Bose–Hubbard model on the hexagonal close-packed lattice at fixed chemical potential: moment bootstrap

Each site of the infinite hexagonal close-packed lattice holds any number of bosons, n = b†b. A site has 6 in-plane bonds and 6 interlayer bonds.
H = −Σ_in-plane (b_i†b_j + h.c.) − 3 Σ_interlayer (b_i†b_j + h.c.) + 20 Σ n_i(n_i − 1) − 11 Σ n_i.
Bound e, the lowest energy per site over all particle numbers.

Bounds and proved ranges are rounded outwards (lower ends down, upper ends up). Gaps come from the rounded bounds.

For a first lower bound, dropping (b_i − b_j)†(b_i − b_j) ≥ 0 from every bond leaves 20n(n − 1) − 35n on each site. For n = 0, 1, 2, … this convex function starts 0, −35, −30, 15, so e ≥ −35.

Trial states give the upper bounds −22.32 from a mean-field product with ⟨n⟩ = 1.16 and |⟨b⟩| = 0.99; −22.39 from a product of clusters of 4 sites.

The bootstrap works with the moments of a large periodic lattice's ground state, which stays a ground state when averaged over the space group, complex conjugation and the global phase. Let 1 be a neighbour of site 0 across an in-plane bond and 2 be a neighbour across an interlayer bond, and average over the choices. Then
e = −11⟨n⟩ + 20⟨b†²b²⟩ − 6⟨b₀†b₁⟩ − 18⟨b₀†b₂⟩.
Minimizing this under constraints that the ground state obeys gives a lower bound. For any operators O, the matrix ⟨O†O′⟩ is positive (positivity), and ⟨[H, O]⟩ = 0 (stationarity). As no O can lower the energy, the matrix G(O, O′) = ½⟨O†[H, O′] + O′†[H, O]⟩ is positive too (stability). For example,
G(b, b) = 11⟨n⟩ − 40⟨b†²b²⟩ + 6⟨b₀†b₁⟩ + 18⟨b₀†b₂⟩
G(b†, b†) = −11 + 69⟨n⟩ + 40⟨b†²b²⟩ − 6⟨b₀†b₁⟩ − 18⟨b₀†b₂⟩
G(n, n) = 6⟨b₀†b₁⟩ + 18⟨b₀†b₂⟩
G(b², b²) = −18⟨b†²b²⟩ − 80⟨b†³b³⟩ + 12⟨b₀†²b₀b₁⟩ + 36⟨b₀†²b₀b₂⟩
G(b†b², b†b²) = −29⟨b†²b²⟩ − 109⟨b†³b³⟩ − 40⟨b†⁴b⁴⟩ + 12⟨b₀†²b₀b₁⟩ + 36⟨b₀†²b₀b₂⟩ + 6⟨b₀†³b₀²b₁⟩ + 18⟨b₀†³b₀²b₂⟩
G(b†², b†²) = 36 + 552⟨n⟩ + 498⟨b†²b²⟩ + 80⟨b†³b³⟩ − 24⟨b₀†b₁⟩ − 72⟨b₀†b₂⟩ − 12⟨b₀†²b₀b₁⟩ − 36⟨b₀†²b₀b₂⟩
G(b, b†b²) = −29⟨b†²b²⟩ − 40⟨b†³b³⟩ + 6⟨b₀†²b₀b₁⟩ + 18⟨b₀†²b₀b₂⟩

The first rung is positivity for the operators 1, b₀², b₀³, and b, b† and n on site 0 and its 12 neighbours. Later rungs add stationarity and stability, which grow with the moments in use, and these groups of operators with their adjoints (not counting any that the first rung has):
hops (24 operators): b_i†b_j, n_j on bonds at site 0
cubics (122 operators): b_i, n_i b_i, n_i b_j, b_i†b_j² on the hops' bonds
pairs (49 operators): b_i², b_i b_j there
quartics (73 operators): b_i†²b_i², b_i†²b_i b_j, n_i n_j there
integers: ⟨O†(n₀ − m)(n₀ − m − 1)O′⟩ is positive, for m = 0…3 and O of degree 2 or less
Each dual certificate is checked in interval arithmetic. Its residual is controlled by a priori bounds ⟨b†ᵏbᵏ⟩ ≤ 1.9, 1.7, 1.5, 1.6, … for k = 1, 2, …, which follow from G(bᵏ, bᵏ) ≥ 0.

Each row keeps the earlier constraints. Where there was a choice, the first column shows the gap that each candidate would leave, and the best was taken. Gaps to −22.39 are relative to the size of the best trial state's hopping energy, which is 23.4.
gap if added | added | moments | largest matrix | e ≥ | gap | seconds (other candidates excluded)
– | first rung | 19 | 14 | −37.82 | 66% | 0.04
– | stationarity and stability | 38 | 14 | −37.82 | 66% | 0.03
hops 11%, cubics 12%, pairs 66%, quartics 42%, integers 57%* | hops | 385 | 38 | −24.99 | 11% | 0.5
cubics 6.0%, pairs 7.1%, quartics 4.7%, integers 11%* | quartics | 1045 | 111 | −23.49 | 4.7% | 3
cubics 3.8%, pairs 4.6%, integers 4.5% | cubics | 3135 | 111 | −23.27 | 3.8% | 62
pairs 3.8%, integers 3.8% | pairs | 3135 | 111 | −23.27 | 3.8% | 78
– | integers | 3135 | 111 | −23.26 | 3.7% | 75
The last rung has 138 stationarity equations. Its gap is 7.3% without stability, 6.0%* without quartics, 5.6% without hops, 4.3% without cubics, 3.8% without integers, 3.8% without pairs and 3.8% without stationarity. An asterisk means that the solver stalled short of the optimum, and the entry is the best that was certified with those constraints or some of them.

Some optimal moments of the first and last rungs follow. They are uncertified, and quantities at an optimum use their unrounded values. Extremizing a moment on the last rung, with the energy held below the best trial state's, proves a range for it. A dash marks a first-rung moment that isn't in e, or a range that wasn't calculated.
moment | first rung | last rung | proved range
⟨n⟩ | 1.37 | 1.17 | 1.07 to 1.24
⟨b†²b²⟩ | 0.52 | 0.68 | 0.50 to 0.79
⟨b₀†b₁⟩ | 1.37 | 0.98 | 0.81 to 1.05
⟨b₀†b₂⟩ | 1.375 | 0.998 | –
⟨n₀n₁⟩ | – | 1.346 | –
⟨b†³b³⟩ | – | 0.177 | –
At the last optimum, G(b, b†b²)² ≤ G(b, b) G(b†b², b†b²) reads 6.28² ≤ 9.73 × 8.17. The density is strictly between 1 and 2, which excludes a Mott insulator of integer filling. In all, −23.26 ≤ e ≤ −22.39. Fitted to the last rung's moments, the operator A ≈ b₀ + 0.75n₀b₀ + 0.075 Σ_in-plane b_j − 0.22 Σ_interlayer b_j + 0.0015n₀ Σ_in-plane b_j + 0.019n₀ Σ_interlayer b_j + 0.0043 Σ_in-plane n_j b_j − 0.18 Σ_interlayer n_j b_j has ⟨A†A⟩ = 0.00015 before rounding, against 1.2 for its first term alone, so its square is a nearly tight constraint.

With stationarity, stability, hops, quartics and cubics added, at other chemical potentials:
coefficient of Σ n | e ≥ | trial state's e | ⟨n⟩
9 | −5.22 | −4.67 | 0.49 to 0.69
−1 | −12.88 | −12.11 | 0.78 to 0.99
−21 | −36.33 | −35.33 | 1.32 to 1.52
−31 | −52.02 | −50.91 | 1.59 to 1.78